A Delsarte–Yudin test of 4 mutually unbiased bases in dimension 5 as a ground state of 1/r² on ℂP⁴

N = 20 pure states of a system with 5 levels act as classical particles. Unit vectors x and y have the distance r = √(1 − |⟨x,y⟩|²). The energy E sums 1/r² over all 190 pairs, and E₀ is its minimum. The candidate is 4 of the 6 mutually unbiased bases that are known to exist here.

Bounds are rounded outwards (lower ones down, upper ones up). Unlike other decimals, differences from a bound (also as percentages) use its printed value.

A vector is orthogonal to the 4 others of its basis, and has squared overlap 1/5 with the 15 in other bases.

With t = |⟨x,y⟩|², a pair has f(t) = 1/(1 − t). The zonal polynomials of ℂP⁴ are P₁ = (5t − 1)/4, P₂ = (21t² − 12t + 1)/10, P₃ = (84t³ − 84t² + 21t − 1)/20, … Decimals are calculated from unrounded values, and then rounded.
t | partners n | f | P₁ | P₂ | P₃
0 | 4 | 1 | −1/4 | 1/10 | −1/20
1/5 | 15 | 5/4 | 0 | −7/125 | 16/625
So E/N = ½ Σ n f = 91/8. The candidate's structure factors S_k = 1 + Σ n P_k are S₁ = 0, S₂ = 14/25, S₃ = 148/125, so it's a 1-design. Any configuration's S_k are sums of squares, and for h = Σ c_k P_k,
2E/N = 20c₀ − h(1) + Σ n (f − h) + Σ_(k≥1) c_k S_k.
A bound needs h ≤ f and c₁, c₂, … ≥ 0.

Interpolating f at its own 0, 1/5, 1/5 gives Newton coefficients 1, 5/4, 25/16, and h = 31/24 + (41/28) P₁ + (125/168) P₂. It proves E₀/N ≥ 11.1666, and misses the candidate by (c₂S₂)/2 ≈ 0.208.

With S₁ = 0 the 19 partners have the mean t = 3/19, so Jensen's inequality suggests a tangent there. At t = 3/19, f = 19/16 and f′ = 361/256, so the tangent is h = 399/320 + (361/320) P₁. The slack f − h = (361/256)(t − 3/19)²/(1 − t) is nonnegative on [0, 1). Hence E₀/N ≥ (20c₀ − h(1))/2 = (20 × 399/320 − 19/8)/2, and
11.2812 ≤ E₀/N ≤ 11.3750.

These bounds differ by 0.0938, which is 7.3% of the 1.29 saved over random positions. Of the slack, 75.0% comes from t = 0 and 25.0% from t = 1/5. The candidate is not a ground state: numerical descent reaches a verified E/N ≤ 11.2819, which is below the candidate's E/N by 0.0931, or 99% of the gap. So 11.2812 ≤ E₀/N ≤ 11.2819.